Deep tunnelling of CD₃ in 4-acetylpyridine

The CD₃ group of 4-acetylpyridine (SMILES CC(=O)c1ccncc1), with the dihedral O–C–C–C near 0°, turns about its C–C bond. In cm⁻¹, on 2π-periodic functions,

H = −2.68 d²/dφ² + V, V = 568(1 − cos 3φ)/2 − 17(1 − cos 6φ)/2.

V was fitted to MP2/def2-TZVP energies along a relaxed scan, and F = 2.68 comes from the reduced moment of inertia; the rounded numbers define H.

The ground state, of energy E₀, has period 2π/3. The lowest level whose state gains a phase exp(2πi/3) over that angle lies higher by δ. Bound δ without subtracting two energies. All claims are about this model, not about experiment.

Bounds on E₀, δ and the integrals M and R are rounded outwards (lower ones down, upper ones up), but the tabulated q± and ψ± to the nearest. Ratios, percentages and bounds on δ come from the printed numbers.

Put θ = 3φ, let ψ be the ground state, and write M = ∫ψ² dθ and R = ∫ψ⁻² dθ over one period. Write the other state as fψ, with f(θ + 2π) = exp(2πi/3)f(θ). Then δ = min 24.12∫ψ²|f′|²/∫ψ²|f|². Over any period f changes by √3|f|, so by Cauchy–Schwarz 3|f|² ≤ R∫ψ²|f′|², and δ ≥ 72.36/(MR). Since 4·17 < 568, V rises all the way from θ = 0 to π, and ψ falls. Now try f = 1 + (exp(2πi/3) − 1)t, with t(θ) = R⁻¹∫₀^θ ψ⁻². It has |f|² = 1 − 3t(1 − t), and ψ²t ≤ θ/R up to π, so ∫ψ²|f|² ≥ M − 3π²/R and δ ≤ 72.36/(MR − 3π²).

A rough E₀ is enough. With c = cos θ, exp(2.16c) has local energy 154.4657 − 231.9008c + 129.5343c² ≥ 50.6, which is Barta's lower bound. The state cos^8(θ/2) has ⟨c⟩ = 8/9 and energy 24.12·8²/60 + 568/18 − 17·17/(9·10) ≈ 25.73 + 31.56 − 3.21. So 50.6 ≤ E₀ ≤ 54.1.

Start at the barrier top with ψ = 1, ψ′ = 0, and follow ψ″ = qψ, q = (V − E₀)/24.12, into the well. By Sturm's comparison a larger q makes ψ larger. On 8 steps of 22.5°, use q₊ = (max V − 50.6)/24.12 or q₋ = (min V − 54.1)/24.12, with values of ψ± at each step's end:

θ | V | q₋ | q₊ | ψ₋ | ψ₊
180° to 157.5° | 568.0 to 543.9 | 20.31 | 21.45 | 3.02 | 3.16
157.5° to 135° | 543.9 to 476.3 | 17.50 | 20.45 | 15.7 | 18.4
135° to 112.5° | 476.3 to 378.2 | 13.44 | 17.65 | 70.8 | 99.4
112.5° to 90° | 378.2 to 267.0 | 8.827 | 13.58 | 252 | 451
90° to 67.5° | 267.0 to 160.8 | 4.424 | 8.972 | 680 | 1620
67.5° to 45° | 160.8 to 74.7 | 0.8533 | 4.569 | 1340 | 4410
45° to 22.5° | 74.7 to 19.1 | −1.450 | 0.9984 | 1900 | 8810
22.5° to 0° | 19.1 to 0.0 | −2.243 | −1.305 | held | 12700

The first entries are cosh(4.506π/8) and cosh(4.632π/8). ψ₋ is held constant from the step on which it would turn down, since the true ψ keeps rising. Integrating exactly, M ≤ 2∫ψ₊² ≤ 1.38×10⁸ and R ≤ 2∫ψ₋⁻² ≤ 0.445, which already proves δ ≥ 1.17×10⁻⁶ cm⁻¹. The table refines the steps, and its starred rows use 53.925 ≤ E₀ ≤ 53.926, from 11 plane waves and a Schur complement.

steps | M | R | δ | upper/lower | time
8 | [5980000, 1.38×10⁸] | [0.432, 0.445] | [1.17×10⁻⁶, 2.81×10⁻⁵] | 24 | 1 ms
20 | [1.59×10⁷, 5.98×10⁷] | [0.4326, 0.4369] | [2.76×10⁻⁶, 1.06×10⁻⁵] | 3.8 | 2 ms
100 | [2.59×10⁷, 3.76×10⁷] | [0.4331, 0.4352] | [4.42×10⁻⁶, 6.46×10⁻⁶] | 1.46 | 8 ms
500 | [2.85×10⁷, 3.42×10⁷] | [0.4333, 0.4350] | [4.86×10⁻⁶, 5.86×10⁻⁶] | 1.21 | 40 ms
2500 | [2.90×10⁷, 3.36×10⁷] | [0.4333, 0.4350] | [4.95×10⁻⁶, 5.76×10⁻⁶] | 1.16 | 200 ms
2500* | [2.926×10⁷, 2.955×10⁷] | [0.434817, 0.434837] | [5.631×10⁻⁶, 5.688×10⁻⁶] | 1.010 | 200 ms
20000* | [2.9387×10⁷, 2.9425×10⁷] | [0.4348259, 0.4348288] | [5.6554×10⁻⁶, 5.6628×10⁻⁶] | 1.0013 | 1.4 s

At 2500 steps the rough E₀ accounts for 93% of ln(upper/lower). In the end E₀ is known to 0.001 cm⁻¹ and δ to 7.4×10⁻⁹, or 0.13% of itself; subtraction would need both levels to 11 digits (uncertified, it gives 5.6591×10⁻⁶). Half a tunnelling period of the CD₃ group in 4-acetylpyridine is about 2.9×10⁻⁶ s. Mathieu's deep-well formula 144.72·√(2/π)·s^(3/4)·exp(−4√s), with s = 568/24.12 ≈ 23.5489 and the term −17(1 − cos 6φ)/2 ignored, gives 4.59×10⁻⁶, or 0.812 times the lower bound.

Gaps and ratios use the printed bounds unless stated. Intermediate decimals and uncertified values are each rounded from full precision. The final bounds are the row with 20000 steps, and the worked staircase is the first row.